Lower bounds from smaller clusters, for a biexciton with hole masses 2 and 1 and electron masses 2 and 1.5 in a plane

Four point charges move in a continuous plane, with H = Σ pᵢ²/2mᵢ + Σᵢ<ⱼ qᵢqⱼ/rᵢⱼ and ħ = 1. Particles 1 to 4 have charges +1, −1, −1, +1 and masses 2, 2, 1.5, 1. E is the bottom of the spectrum, at zero total momentum. Labels such as 12 name groups of particles. Bound E by splitting H.

Bounds are rounded outwards (lower ones down, upper ones up). Gaps, and percentages of them, come from the printed numbers.

If H is split into pieces, E is at least the sum of their ground energies. An attraction −g/r with kinetic energy νk²/2, where the momentum k is conjugate to the separation, has the ground energy −2g²/ν. An isolated pair has ν = 1/mᵢ + 1/mⱼ:
attracting pairs | g | ν | energy alone
12 | 1 | 1 | −2
13 | 1 | 7/6 | −12/7
24 | 1 | 1.5 | −4/3
34 | 1 | 5/3 | −1.2

Drop the repulsions (14, 23) and divide each particle's kinetic energy equally among its attractions. Rounded down, the pairs get ν₁₂ = 0.5; ν₁₃ = 7/12; ν₂₄ = 0.75; ν₃₄ = 5/6, so E ≥ −2[1/0.5 + 1/(7/12) + 1/0.75 + 1/(5/6)] ≥ −12.496. Better, particle 1 gives 0.6 to 12 and 0.4 to 13; 2 gives 0.73 to 12 and 0.27 to 24; 3 gives 0.7 to 13 and 0.3 to 34; 4 gives 0.53 to 24 and 0.47 to 34. Then ν₁₂ = ν₂₄ = 0.665; ν₁₃ = 2/3; ν₃₄ = 0.67, and E ≥ −2[2 × 1/0.665 + 1/(2/3) + 1/0.67] ≥ −12.001.

At zero total momentum p₁ can be eliminated, and any combination Σcₙpₙ with cⱼ − cᵢ = 1 (and c₁ = 0) is conjugate to the separation of i and j. A semidefinite program picks
k₁₂ = p₂ + 0.373p₃ + 0.579p₄, ν₁₂ = 0.82
k₁₃ = 0.312p₂ + p₃ + 0.505p₄, ν₁₃ = 0.897
k₂₄ = −0.272p₂ + 0.15p₃ + 0.728p₄, ν₂₄ = 1.021
k₃₄ = 0.122p₂ − 0.349p₃ + 0.651p₄, ν₃₄ = 1.068
To three decimals, Σνk² is 0.999p₂² + 1.164p₃² + 1.497p₄² + 0.997p₂·p₃ + 0.998p₂·p₄ + 0.998p₃·p₄, and twice the kinetic energy is p₂² + 1.167p₃² + 1.5p₄² + p₂·p₃ + p₂·p₄ + p₃·p₄. Unrounded, the latter minus the former is positive semidefinite. So E ≥ −2[1/0.82 + 1/0.897 + 1/1.021 + 1/1.068] ≥ −8.501.

A triple can also keep part of a repulsion. Each takes a positive part of the kinetic form, which fixes its three ν (rounded here, with their shares of the isolated values; the rest of each is spent in triples that lack that pair). Its energy is at least inf (hφ)/φ for its Hamiltonian h and any φ > 0 (Barta). Here log φ is a polynomial of 255 terms in compactified distances, and Bernstein expansions verify the infimum. With optimized shares:
123: potential −0.6/r₁₂ − 0.67/r₁₃ + 0.7/r₂₃, with ν₁₂ = 0.5880 (59%), ν₁₃ = 0.7151 (61%), ν₂₃ = 0.2102 (18%). Its pair 13 alone would have −1.255, and the triple is above −1.4001.
124: potential −0.4/r₁₂ − 0.67/r₂₄ + 0.56/r₁₄, with ν₁₂ = 0.3904 (39%), ν₂₄ = 0.8439 (56%), ν₁₄ = 0.2373 (16%). Its pair 24 alone would have −1.064, and the triple is above −1.0908.
134: potential −0.33/r₁₃ − 0.6/r₃₄ + 0.44/r₁₄, with ν₁₃ = 0.4040 (35%), ν₃₄ = 0.8557 (51%), ν₁₄ = 0.1713 (11%). Its pair 34 alone would have −0.8414, and the triple is above −0.8688.
234: potential −0.33/r₂₄ − 0.4/r₃₄ + 0.3/r₂₃, with ν₂₄ = 0.5189 (35%), ν₃₄ = 0.6332 (38%), ν₂₃ = 0.0601 (5.2%). Its pair 34 alone would have −0.5054, and the triple is above −0.6916, by a smaller φ of 71 terms.
So E ≥ −1.4001 − 1.0908 − 0.8688 − 0.6916 ≥ −4.052.

From above, 200 correlated Gaussians give E ≤ −3.433, in ball arithmetic. Relative to that energy:
pieces | E ≥ | gap | seconds
pairs, equal shares | −12.496 | 264% | –
pairs, tuned shares | −12.001 | 250% | –
pairs, mixed momenta | −8.501 | 148% | 0.04
triples | −4.052 | 18% | 340
Thus −4.052 ≤ E ≤ −3.433, from the row for triples. Triples close 88% of the gap that pairs leave.

The rest is uncertified. The triples' own trial energies add up to −3.949, so up to about 17% of their gap comes from bounding them, and the rest from the splitting. With the repulsions dropped, the best triples would give about −8.17. In the Gaussian state the repulsion is 1.30 (14) and 1.34 (23), or 52% of the pairs' gap of 5.068. Each triple's mean in that state exceeds its bound. The last column is the loss, relative to |E|, of the best splitting without that triple and its copies.
triple | mean | excess, over all copies | loss without it
123 | −1.2590 | 0.1411 | 19%
124 | −0.9253 | 0.1655 | 12%
134 | −0.7136 | 0.1552 | 8.0%
234 | −0.5351 | 0.1565 | 5.6%

The relaxations' optimal ⟨1/r⟩, beside the Gaussian state's:
pairs | coupling | pairs' optimum | triples' optimum | Gaussians
12 | −1 | 4.88 | 3.0 | 3.15
13 | −1 | 4.46 | 2.6 | 2.36
14 | +1 | dropped | 1.1 | 1.30
23 | +1 | dropped | 1.2 | 1.34
24 | −1 | 3.92 | 2.3 | 1.95
34 | −1 | 3.75 | 2.2 | 2.05